A renormalized lower bound for the spin-1 XX chain with off-diagonal exchange

Each site n ∈ ℤ has a spin Sₙ of length 1 (ħ = 1), and

H = Σₙ [SˣₙSˣₙ₊₁ + SʸₙSʸₙ₊₁ + 0.5 (SᶻₙSˣₙ₊₁ + SˣₙSᶻₙ₊₁)].

Bound the ground-state energy per site, e, by consistent marginals that a matrix-product tensor compresses.

Bounds are rounded outwards (lower ones down, upper ones up). Gaps come from the printed numbers.

Turning every second spin by π about y makes the summand −SˣₙSˣₙ₊₁ + SʸₙSʸₙ₊₁ − 0.5 (SᶻₙSˣₙ₊₁ + SˣₙSᶻₙ₊₁), and all below is in that frame. Take the matrix-product state with A(+) = [[8, −7], [−7, 1]], A(0) = [[−20, 4], [4, 9]] and A(−) = [[20, 7], [7, −4]]. On the entries 11, 12, 22 of a symmetric M, its transfer map M → ΣAMAᵀ is [[864, 8, 114], [4, −138, 1], [114, 2, 98]], with leading eigenvalue 880.64. Contracting with the fixed point [[0.873, 0.004], [0.004, 0.127]] (shown rounded) on both sides gives ⟨SˣₙSˣₙ₊₁⟩ = 0.80637, ⟨SʸₙSʸₙ₊₁⟩ = −0.15405, ⟨SᶻₙSˣₙ₊₁⟩ = 0.29896 and ⟨SˣₙSᶻₙ₊₁⟩ = 0.29896, so e ≤ −1.2593. Bond dimension χ = 32 gives e ≤ −1.26183. The best product state found has −1.20711, which puts the correlation energy at about 0.05472. Gaps to −1.26183, in brackets below, are fractions of that.

Minimizing the energy over density matrices of a window whose left and right marginals agree gives e ≥ −1.470 on 2 sites (380%), −1.316 on 3 (99%), −1.283 on 4 (39%) and −1.2701 on 5 (15%), the last in 8 s.

Beyond four sites, keep only ω = (1⊗W⊗1)ρ(1⊗W⊗1)ᵀ, of side 9χ², where W sends the inner spins to the product of their matrices: ++ → [[113, −63], [−63, 50]], +0 → [[−188, −31], [144, −19]], +− → [[111, 84], [−133, −53]], 0+ → [[−188, 144], [−31, −19]], 00 → [[416, −44], [−44, 97]], 0− → [[−372, −156], [143, −8]], −+ → [[111, −133], [84, −53]], −0 → [[−372, 143], [−156, −8]], −− → [[449, 112], [112, 65]], and so on. If R and L multiply in one more spin's matrix on the right and on the left, the next length's ω′ ⪰ 0 has tr_right ω′ = (1⊗R)ω(1⊗R)ᵀ and tr_left ω′ = (L⊗1)ω(L⊗1)ᵀ. The true state meets all these conditions whatever the tensor, so each entry below is a lower bound on e. A column ends when it stalls, closes the gap or grows costly.

sites | side of ρ | the tensor above | a χ = 3 tensor with energy −1.26171
6 | 729 | −1.2687 (13%), 0.3 s | −1.2654 (6.5%), 2 s
8 | 6561 | −1.2681 (11%), 0.4 s | −1.26279 (1.8%), 5 s
12 | 3¹² | −1.2680 (11%), 1 s | −1.26246 (1.2%), 10 s
16 | 3¹⁶ | not run | −1.26245 (1.1%), 16 s

Compression leaves a gap of 0.00062 at best in this table, 13 times smaller than the 0.00827 of five full sites. A random χ = 2 tensor gives −1.273 (20%) on 12 sites. Altogether −1.26245 ≤ e ≤ −1.26183. The lower bound comes from the table's entry for 16 sites and χ = 3, and the upper from the state with χ = 32, by separate certificates that are not printed.

uncertified mean, in the turned frame | optimum on 16 sites, χ = 3 | a trial state of large χ
SˣₙSˣₙ₊₁ | 0.8039 | 0.8080
SʸₙSʸₙ₊₁ | −0.1756 | −0.1691
SᶻₙSˣₙ₊₁ | 0.2829 | 0.2847
SˣₙSᶻₙ₊₁ | 0.2829 | 0.2847